4-state Potts model on the ABC-stacked triangular lattice, with J₁, J₂ and J₃

The infinite ABC-stacked triangular lattice consists of the integer points (x, y, z) with x − y ≡ z mod 3, with metric R² = x² + xy + y² + 4z². Each site has one of 4 colours s, and H = Σ J δ(sᵢ, sⱼ), counting each pair once, with couplings labelled by symmetry class.

class | R² | example | pairs per site
1 | 3 | (0,0,0) to (1,1,0) | 3
2 | 5 | (0,0,0) to (1,0,1) | 3
3 | 8 | (0,0,0) to (0,2,1) | 3

Bound the ground-state energy per site, E₀, for (J₁, J₂, J₃) = (5, −2, −1), (2, −1, 1), (12, 13, 7) and (3, 3, 1).

With spatial averages P = ⟨δ(sᵢ, sⱼ)⟩, the energy per site is E = 3J₁P₁ + 3J₂P₂ + 3J₃P₃. An inequality that holds in every state of a small cluster can be averaged over all the cluster's symmetry images. That makes it a linear constraint on these moments in any configuration, periodic or not. Below, a, b, c, … are the values on a cluster's sites, in order, and brackets give the classes of their pairs. Each step adds a constraint that the last optimum violates, and minimizes E again. The steps were picked from a wider search, with the final certificate known.

For (5, −2, −1), E = 15P₁ − 6P₂ − 3P₃. Term by term, E ≥ −9 at the moments (P₁, P₂, P₃) = (0, 1, 1).
On the triangle a (0,0,0), b (1,1,0), c (1,0,1) [ab in class 1; ac, bc in 2], weights 1, 1, −1 give ⟨Σ N²⟩ = 3 + 2P₁ − 4P₂ ≥ 1, or L₁ = 1 + P₁ − 2P₂ ≥ 0. Here N is the total weight of the sites of one colour, and 4 integers with a given sum have the least Σ N² when as equal as possible. It was −1 at the last optimum; now linear programming gives E ≥ −6 at (0, 1/2, 1).
On the right triangle a (0,0,0), b (1,1,0), c (0,2,1) [ab in 1; bc in 2; ac in 3], weights 1, 1, −1 give ⟨Σ N²⟩ = 3 + 2P₁ − 2P₂ − 2P₃ ≥ 1, or L₂ = 1 + P₁ − P₂ − P₃ ≥ 0. It was −1/2; now E ≥ −9/2 at (0, 1/2, 1/2).
On the tetrahedron a (0,0,0), b (1,1,0), c (−1,2,0), d (1,0,1) [ab, ac, bc in 1; ad, bd in 2; cd in 3], weights 1, 1, 1, −1 give ⟨Σ N²⟩ = 4 + 6P₁ − 4P₂ − 2P₃ ≥ 1+1, or L₃ = 1 + 3P₁ − 2P₂ − P₃ ≥ 0. It was −1/2; now E ≥ −3 at (0, 1/2, 0).
The certificate is E + 3 = 3L₃ + 6P₁, in which no term is negative. From above, a search of periodic cells suggests colour 1 at (0,0,0); colour 2 at (1,0,1); colour 3 at (1,1,0); otherwise colour 4, with periods (2,0,−1), (2,−2,1), (0,2,1) (4-site cell). Per cell 0 of 12, 0 of 12 and 12 of 12 pairs are alike, and the moments are (0, 0, 1), so E₀ = −3.
Relative to the ordering energy (a uniformly random configuration’s energy minus this one’s), 3/2 + 3 = 9/2, the gap went 133%, 67%, 33%, 0, and dropping one constraint reopens it to 33% (L₃). The simpler choice of colour 1 everywhere has moments (1, 1, 1), so the certificate's nonzero terms are L₃ = 1 and P₁ = 1, and it lies 3·1 + 6·1 = 9 above the lower bound.

For (2, −1, 1), E = 6P₁ − 3P₂ + 3P₃. With L₁ to L₃, E ≥ −3/2 at (0, 1/2, 0).
On the tetrahedron a (2,−1,0), b (0,0,0), c (1,1,0), d (1,0,1) [ab, ac, bc in 1; ad, bd, cd in 2], weights 1, 1, 1, −1 give ⟨Σ N²⟩ = 4 + 6P₁ − 6P₂ ≥ 1+1, or L₄ = 1 + 3P₁ − 3P₂ ≥ 0. It was −1/2; now E ≥ −1 at (0, 1/3, 0).
The certificate is E + 1 = L₄ + 3P₁ + 3P₃. Take colour 1 at (0,0,0); colour 2 at (0,2,1); colour 3 at (1,1,0); otherwise colour 4, with periods (1,0,1), (3,−2,−1), (1,2,−1) (4-site cell). Per cell 0 of 12, 4 of 12 and 0 of 12 pairs are alike, which matches the optimum, so E₀ = −1.
Relative to the ordering energy, 3/2 + 1 = 5/2, the gap went 20%, 0, and dropping one constraint reopens it to 20% (L₄). For general couplings the multipliers are −J₂ on L₄, 3J₁ + 3J₂ on P₁ and 3J₃ on P₃. Varying J₃ alone, the proof holds for J₃ ≥ 0.

For (12, 13, 7), E = 36P₁ + 39P₂ + 21P₃. With L₁ to L₄, E ≥ 0 at (0, 0, 0).
On a (0,0,0), b (1,1,0), c (−1,2,0), d (1,0,1), e (0,2,1) [ab, ac, bc, de in 1; ad, bd, be, ce in 2; ae, cd in 3], unit weights give ⟨Σ N²⟩ = 5 + 8P₁ + 8P₂ + 4P₃ ≥ 4+1+1+1, or L₅ = −1 + 4P₁ + 4P₂ + 2P₃ ≥ 0. It was −1; now E ≥ 9 at (1/4, 0, 0).
On the octahedron a (0,0,0), b (1,1,0), c (−1,2,0), d (1,0,1), e (−1,1,1), f (0,2,1) [ab, ac, bc, de, df, ef in 1; ad, ae, bd, bf, ce, cf in 2; af, be, cd in 3], unit weights give ⟨Σ N²⟩ = 6 + 12P₁ + 12P₂ + 6P₃ ≥ 4+4+1+1, or L₆ = −2 + 6P₁ + 6P₂ + 3P₃ ≥ 0. It was −1/2; now E ≥ 12 at (1/3, 0, 0).
The certificate is E − 12 = 6L₆ + 3P₂ + 3P₃. Take colour 1 where 2y + z ≡ 0 mod 4; colour 2 for 3; colour 3 for 1; otherwise colour 4 (4-site cell). Per cell 4 of 12, 0 of 12 and 0 of 12 pairs are alike, which matches the optimum, so E₀ = 12.
Relative to the ordering energy, 24 − 12 = 12, the gap went 100%, 25%, 0, and dropping one constraint reopens it to 25% (L₆). As P₁ = 1/3 + (1/6)L₆ − P₂ − (1/2)P₃, any configuration within ε of E₀ has 1/3 − (1/3)ε ≤ P₁ ≤ 1/3 + (1/36)ε.

For (3, 3, 1), E = 9P₁ + 9P₂ + 3P₃. With L₁ to L₆, E ≥ 2 at (0, 0, 2/3).
The certificate is E − 2 = L₆ + 3P₁ + 3P₂. Take colour 1 where y + 2z ≡ 0 mod 4; colour 2 for 1; colour 3 for 3; otherwise colour 4 (4-site cell). Per cell 0 of 12, 0 of 12 and 8 of 12 pairs are alike, which matches the optimum, so E₀ = 2.
Relative to the ordering energy, 21/4 − 2 = 13/4, dropping one constraint reopens the gap to 15% (L₆). For general couplings the multipliers are J₃ on L₆, 3J₁ − 6J₃ on P₁ and 3J₂ − 6J₃ on P₂. Varying J₃ alone, the proof holds for 0 ≤ J₃ ≤ 3/2. Below 0 the structure is beaten by colour 1 at (0,0,0); colour 2 at (1,0,1); colour 3 at (1,1,0); otherwise colour 4, with periods (2,0,−1), (2,−2,1), (0,2,1) (4-site cell), with moments (0, 0, 1). Above 3/2 it is beaten by colour 1 at (0,0,0); colour 2 at (0,2,1); colour 3 at (1,1,0); otherwise colour 4, with periods (1,0,1), (3,−2,−1), (1,2,−1) (4-site cell), with moments (0, 1/3, 0).

The searches whose results were kept took 0.3 s.